Ground-state energy of a 1:2:1 mixture of point ions with Z = 3, 8 and 12 in 2 dimensions

Classical point ions of the species P, Q and R, with charges Z = 3, 8 and 12, fill a plane in the proportions 1:2:1. The pair energy is Z_i Z_j/r. A rigid background of charge density −1 neutralizes them, so a formula unit takes the area 31. Bound E₀, the infimum of the energy per formula unit PQ₂R over all periodic arrangements, with any cell.

Bounds are rounded outwards (lower ones down, upper ones up). Gaps and other differences come from the printed bounds.

Write 1/r = ∫ exp(−τr²) dτ/√(πτ). Each Gaussian is nonnegative and so is its transform, so it contributes at least the larger of 0 and ½[31π/τ − 281], from the mean density and ΣZ² = 281, before the background removes the first term. They cross at τ = (31/281)π. Integrating gives Onsager's smearing bound, E₀ ≥ −2 × 281 × √(31/281) ≥ −186.67.

Neutral crystals can coexist as thick slabs, and their energies add. The table gives Ewald energies per particle. It has the pure crystals and the best compounds tried (overall or for this composition), whose free parameters are tuned within a range.
formula | structure type | if unmixed | change | value, at most
P | triangular | – | – | −10.187138
Q | triangular | – | – | −44.361408
R | triangular | – | – | −81.497110
PR | checkerboard | −45.842124 | −0.19 | −46.027799
PR₂ | double rows (b/a = 3.75) | −57.727119 | −0.12 | −57.850830
P₂Q | double rows (b/a = 2.71) | −21.578561 | −0.060 | −21.638219
P₂R | double rows (b/a = 2.63) | −33.957129 | −0.22 | −34.174087
P₂R | centred honeycomb | −33.957129 | −0.13 | −34.086831
P₄Q | squares in squares | −17.021992 | −0.054 | −17.076155
P₄R | squares in squares | −24.449132 | −0.15 | −24.603926
The lowest combination with the right composition is 2 Q + PR, with E ≤ −180.7784. Here PR is p4mm with a = 3.873, P at (0, 0), R at (1/2, 1/2).

More generally, replace each pair energy by a smooth h_ij(r) that is no larger. If the matrix of Fourier transforms ĥ_ij(k) is positive semidefinite, the sum of h over all pairs and self-pairs is a sum of squares over k, so keeping k = 0 alone gives E₀ ≥ [Σ n_i n_j ∫(h_ij − v_ij)/31 − Σ n_i h_ii(0)]/2, where n = 1, 2, 1 and v_ij is the true pair energy. A semidefinite program takes h_ij as a Gaussian-smoothed pair energy plus a polynomial in r² times a Gaussian, and interval arithmetic verifies it. Its dual is the relaxed optimum, a set of neighbour shells (uncertified, and counted only above 0.02 neighbours) that no crystal need have. The table has the nearest shell of the pairs with R. Gaps are relative to the size of the upper bound.
method | R around P | R around Q | R around R | lower bound | gap | seconds (per Gaussian width)
Gaussians | – | – | – | −186.67 | 3.3% | –
degree 3 | 3.31 at 2.84 | 2.21 at 3.48 | – | −181.100 | 0.18% | 1.5
degree 7 | 2.94 at 2.80 | 1.97 at 3.38 | 0.75 at 3.76 | −180.8632 | 0.047% | 2.3
degree 15 | 2.95 at 2.80 | 1.99 at 3.37 | 0.54 at 3.72 | −180.8450 | 0.037% | 4.0
degree 25 | 2.95 at 2.80 | 1.99 at 3.37 | 0.51 at 3.72 | −180.8446 | 0.037% | 11
So −180.8446 ≤ E₀ ≤ −180.7784. For comparison, Q has 6 Q around Q at 3.04; PR has 4 P around P at 3.87, 4 R around P at 2.74 and 4 R around R at 3.87.

Do the species mix? For one species with Z = 1 at density 1, the same method proves an energy ε of at least −1.9605158 per particle. By scaling, a fully separated state, whatever its crystals, has E ≥ Σ n Z^(3/2) ε ≥ −180.4071, and the pure crystals above give E ≤ −180.4070. The combination above is lower, so mixing saves between 0.3713 and 0.4376 per formula unit.